Is Seidl's plan optimal for four electrons with a softened Coulomb repulsion?

On a continuous line, the unit cells from x = 0 to 13 have constant densities ρ = A 0.35, B 0.4, C 0.1, D 0.4, E 0.45, F 0.15, G 0.35, H 0.15, J 0.2, K 0.4, L 0.2, M 0.45, P 0.4. Pairs at distance d repel with w = 1/√(d² + 9). V is the least mean repulsion of any plan, a joint distribution of the 4 positions with density ρ.

Bounds on V are rounded outwards (lower ones down, upper ones up), and percentages come from the printed numbers. Numbers after “at least” are rounded down, and those after “within” up, as is the constant κ.

With ∫xρ = 26.45 and ∫x²ρ ≈ 238.33, the mean d² of a pair is at most (2/3)(238.33 − 699.6/4) ≈ 42.3, which would need a fixed centre of mass. As w is falling and convex in d², V ≥ 0.837.

The running totals of ρ are 0.35, 0.75, 0.85, 1.25, 1.7, 1.85, 2.2, 2.35, 2.55, 2.95, 3.15, 3.6, 4. Seidl's plan puts particles where they reach t, t + 1, t + 2 and t + 3, for t uniform in (0, 1), moving linearly through
t | positions | repulsion, at the unrounded positions
0 | 0, 3.38, 6.43, 10.25 | 1.029
0.15 | 0.43, 3.75, 6.86, 11 | 1.010
0.2 | 0.57, 3.88, 7, 11.11 | 1.011
0.25 | 0.71, 4, 7.33, 11.22 | 1.008
0.35 | 1, 4.22, 8, 11.44 | 1.005
0.55 | 1.5, 4.67, 9, 11.89 | 1.003
0.6 | 1.63, 4.78, 9.13, 12 | 1.004
0.7 | 1.88, 5, 9.38, 12.25 | 1.004
0.75 | 2, 5.33, 9.5, 12.38 | 1.005
0.85 | 3, 6, 9.75, 12.63 | 1.057
0.95 | 3.25, 6.29, 10, 12.88 | 1.057
1 | 3.38, 6.43, 10.25, 13 | 1.056
Integrating over t gives V ≤ 1.017591. The plan would be optimal if w were convex in d, but w is concave below d ≈ 2.12. The tangent at d = 3.82 stays under w down to 0, and using it on that stretch makes w convex and gives V ≥ 1.013777. The two differ because neighbours come within 2.75.

A plan on cell centres becomes a continuous one, with the same distances, when all particles slide together across their cells. This one gives V ≤ 1.0256:
probability | cells | d | repulsion, rounded
0.15 | ADGL | 3, 6, 10, 3, 7, 4 | 0.2357 + 0.1491 + 0.0958 + 0.2357 + 0.1313 + 0.2000 = 1.0476
0.05 | ADGM | 3, 6, 11, 3, 8, 5 | 0.2357 + 0.1491 + 0.0877 + 0.2357 + 0.1170 + 0.1715 = 0.9967
0.05 | ADHM | 3, 7, 11, 4, 8, 4 | 0.2357 + 0.1313 + 0.0877 + 0.2000 + 0.1170 + 0.2000 = 0.9717
0.1 | AEHM | 4, 7, 11, 3, 7, 4 | 0.2000 + 0.1313 + 0.0877 + 0.2357 + 0.1313 + 0.2000 = 0.9860
0.2 | BEJM | 3, 7, 10, 4, 7, 3 | 0.2357 + 0.1313 + 0.0958 + 0.2000 + 0.1313 + 0.2357 = 1.0298
0.05 | BEKM | 3, 8, 10, 5, 7, 2 | 0.2357 + 0.1170 + 0.0958 + 0.1715 + 0.1313 + 0.2774 = 1.0287
0.1 | BEKP | 3, 8, 11, 5, 8, 3 | 0.2357 + 0.1170 + 0.0877 + 0.1715 + 0.1170 + 0.2357 = 0.9646
0.05 | BFKP | 4, 8, 11, 4, 7, 3 | 0.2000 + 0.1170 + 0.0877 + 0.2000 + 0.1313 + 0.2357 = 0.9717
0.1 | CFKP | 3, 7, 10, 4, 7, 3 | 0.2357 + 0.1313 + 0.0958 + 0.2000 + 0.1313 + 0.2357 = 1.0298
0.1 | DGKP | 3, 6, 9, 3, 6, 3 | 0.2357 + 0.1491 + 0.1054 + 0.2357 + 0.1491 + 0.2357 = 1.1107
0.05 | DGLP | 3, 7, 9, 4, 6, 2 | 0.2357 + 0.1313 + 0.1054 + 0.2000 + 0.1491 + 0.2774 = 1.0989

For a lower bound, take any plan and round each coordinate up or down at random, independently and without bias, to a mesh of spacing h. That adds a variance of h²/6 on average, so if w″ ≤ κ the repulsion rises by at most κh²/6 for each pair, or κh² in all. Here w″ peaks at d² = 13.5, and κ = 0.0075 suffices. Whatever the plan, each cell's weight goes equally to its ends, giving node occupations m. So for any potential u on the nodes, the rounded plan costs at least the mesh bound, Σmu + min(repulsion − Σu), minimized over all their configurations. For h = 1, with an optimal u rounded:
x = 0, 1, 2, 3, 4, 5, 6, 7, 8, 9, 10, 11, 12, 13: m = 0.175, 0.375, 0.25, 0.25, 0.425, 0.3, 0.25, 0.25, 0.175, 0.3, 0.3, 0.325, 0.425, 0.2; u = 0.0178, 0.0793, 0.1374, 0.1969, 0.2112, 0.2183, 0.2305, 0.2127, 0.195, 0.1879, 0.1851, 0.1271, 0.069, 0
Rounded down, Σmu is 0.59913 and the minimum is 0.41720, with particles at 1, 4, 8 and 11.

Finer meshes, with upper bounds from sliding plans across cells of side h (the best of which stands for V in gap/V), give
h | nodes | mesh bound | κh², rounded up | V ≥ | V ≤ | gap/V | time
1 | 14 | 1.0163 | 0.0075 | 1.0088 | 1.0256 | 1.7% | 0.02 s
1/2 | 27 | 1.0176 | 0.0019 | 1.0157 | 1.0194 | 0.36% | 0.04 s
1/4 | 53 | 1.01754 | 0.00047 | 1.01707 | 1.01803 | 0.094% | 0.3 s
1/8 | 105 | 1.017600 | 0.000118 | 1.017482 | 1.017659 | 0.017% | 3 s

The best of these bounds are 1.017482 ≤ V ≤ 1.017591, so Seidl's plan is within 0.011%, but not proved optimal. Changing the range in w = 1/√(d² + s), and taking the better of the mesh h = 1/8 and the bounds from Seidl's plan:
s | V ≥ | V ≤ | Seidl's plan | which is
1 | 1.2331 | 1.2332 | 1.2332 | optimal, as the tangent at d = 1.28 leaves w unchanged at all its distances
4 | 1.1333 | 1.1334 | 1.1334 | optimal, as the tangent at d = 2.55 leaves w unchanged at all its distances
25 | 0.81151 | 0.81159 | 0.81503 | too high by at least 0.42%
81 | 0.55641 | 0.55644 | 0.55988 | too high by at least 0.61%